Pairing of 62 active electrons in shells of a spherical metal cluster: quasi-spin bounds

Above eleven frozen levels, the model keeps four levels (1i, 3p, 1j, 2g) at ε = 0, 0.8, 2.5, 2.6 (in model units), with room for Ω = 13, 3, 15, 9 time-reversed pairs. All 62 electrons are paired (seniority 0). With p_j pairs in level j, and S₊ = Σ S_j₊ creating a pair in any state,
H = 1.6 p₂ + 5 p₃ + 5.2 p₄ − G S₊S₋, G = 0.06.
Bound the lowest energy E in this sector.

Bounds are rounded outwards (lower ones down, upper ones up), and the terms that go into them to the safe side. Gaps come from the printed numbers, unless stated otherwise.

The levels are quasi-spins 13/2, 3/2, 15/2, 9/2, with S_j₊S_j₋ = p_j(Ω_j − p_j + 1). The Fermi sea p = (13, 3, 15, 0) gives E ≤ 79.8 − 0.06·(13·1 + 3·1 + 15·1) = 77.94. The total quasi-spin is ≤ 20, so its Casimir gives S₊S₋ ≤ 31·10 = 310 and E ≥ 79.8 − 0.06·310 = 61.2. The state φ that attains 310 fills each level to 31/40, and has energy (31/40)·126.6 − 18.6 ≤ 79.52.

Hole pairs as bosons. The full levels have Σ 2ε_jΩ_j = 126.6, and S₊S₋ = S₋S₊ + 22. Since Ω_j − p_j ≥ S_j₋S_j₊/Ω_j, Cauchy–Schwarz shows that each of the 9 missing pairs takes away at most z, for any z > 5.2 with G Σ Ω_j/(z − 2ε_j) ≤ 1. At z = 6.775 that sum is 0.06·(13/6.775 + 3/5.175 + 15/1.775 + 9/1.575) < 1, so E ≥ 126.6 − 1.32 − 9·6.775 ≥ 64.30.

Two-level pieces. Write H as a sum of three pieces, each with one step of the spectrum and a share of G, so that E is at least the sum of their minima. With q pairs above level k, a piece is tridiagonal in q, for two quasi-spins that Perron–Frobenius makes maximal.
k | piece | quasi-spins | q | lowest ≥
1 | 1.6 q − 0.0126 S₊S₋ | 13/2, 27/2 | 18 to 27 | 26.148
2 | 3.4 q − 0.0426 S₊S₋ | 8, 12 | 15 to 24 | 42.636
3 | 0.2 q − 0.0048 S₊S₋ | 31/2, 9/2 | 0 to 9 | −0.430
Summing all three, E ≥ 68.35.

Cauchy–Schwarz. Here the hole ordering S₊S₋ = S₋S₊ + 22 does better. With weights w = 0.135, 0.043, 0.501, 0.321 of sum 1, S₋S₊ ≤ Σ S_j₋S_j₊/w_j, so H ≥ Σ f_j(p_j) − 1.32 with convex f_j:
f₁ = −(0.06/0.135)(p + 1)(13 − p), increments −4.89, −4.00, −3.11, −2.22, …, 5.78
f₂ = 1.6 p − (0.06/0.043)(p + 1)(3 − p), increments 0.20, 3.00, 5.79
f₃ = 5 p − (0.06/0.501)(p + 1)(15 − p), increments 3.44, 3.68, 3.92, 4.16, …, 6.80
f₄ = 5.2 p − (0.06/0.321)(p + 1)(9 − p), increments 3.89, 4.27, 4.64, 5.01, …, 6.88
The 31 smallest increments end at 5.78 (next: 5.79) and give p = (13, 2, 10, 6), so E ≥ 0 − 0.987 + 43.413 + 27.274 − 1.32 ≥ 68.38.

Barta. No off-diagonal element of H is positive, so E is at least the least local energy Hψ/ψ of any ψ > 0. With the amplitude Π x_j^p_j on each placement of the 31 pairs, Hψ/ψ = Σ 2ε_j p_j − G[31 + (Σ p_j/x_j)(Σ (Ω_j − p_j) x_j)]. For x = 1, 0.768, 0.262, 0.232, the five lowest of the 164 fillings p and the highest are
(7, 0, 15, 9): 121.8 − 0.06·(31 + 103.0451·8.304) ≥ 68.598
(4, 3, 15, 9): 126.6 − 0.06·(31 + 103.9513·9) ≥ 68.606
(6, 1, 15, 9): 123.4 − 0.06·(31 + 103.3471·8.536) ≥ 68.609
(5, 2, 15, 9): 125 − 0.06·(31 + 103.6492·8.768) ≥ 68.612
(13, 3, 6, 9): 81.6 − 0.06·(31 + 78.6002·2.358) ≥ 68.619
(9, 3, 15, 4): 100.6 − 0.06·(31 + 87.3996·5.16) ≥ 71.681
So E ≥ 68.598.

The projected BCS state (S₁₊ + 0.73 S₂₊ + 0.21 S₃₊ + 0.19 S₄₊)³¹|0⟩/31! has a squared norm of about 4.61×10⁻¹⁶, the t³¹ coefficient of (1 + t)¹³ (1 + 0.5329 t)³ (1 + 0.0441 t)¹⁵ (1 + 0.0361 t)⁹. It has ⟨p⟩ ≈ 12.7, 2.88, 9.89, 5.50 and, from unrounded values, Σ 2ε_j⟨p_j⟩ ≤ 82.67309 and ⟨S₊S₋⟩ ≥ 226.56899, so E ≤ 82.67309 − 0.06·226.56899 ≤ 69.0790. Barta's least and greatest local energies Hψ/ψ for a converged ψ > 0 (164 components, 20 ms) give 69.0777 ≤ E ≤ 69.0778, with ⟨p⟩ ≈ 12.7, 2.88, 9.93, 5.46. That upper bound is a gain of 8.8622 on the sea, of which this projected state misses 0.014%.

The column G = 0.06 gives the gap from each lower bound above to 69.0778, as a share of that gain. The other two use their own gains, and retuned, unrounded bounds.
method | G = 0.015 | G = 0.06 | G = 0.24 | time
Casimir | 260% | 89% | 28% | <1 ms
bosons | 105% | 54% | 25% | 70 ms
two-level pieces | 47% | 8.2% | 0.76% | 20 ms
Cauchy–Schwarz | 13% | 7.9% | 9.3% | 50 ms
Barta | 12% | 5.4% | 1.3% | 20 ms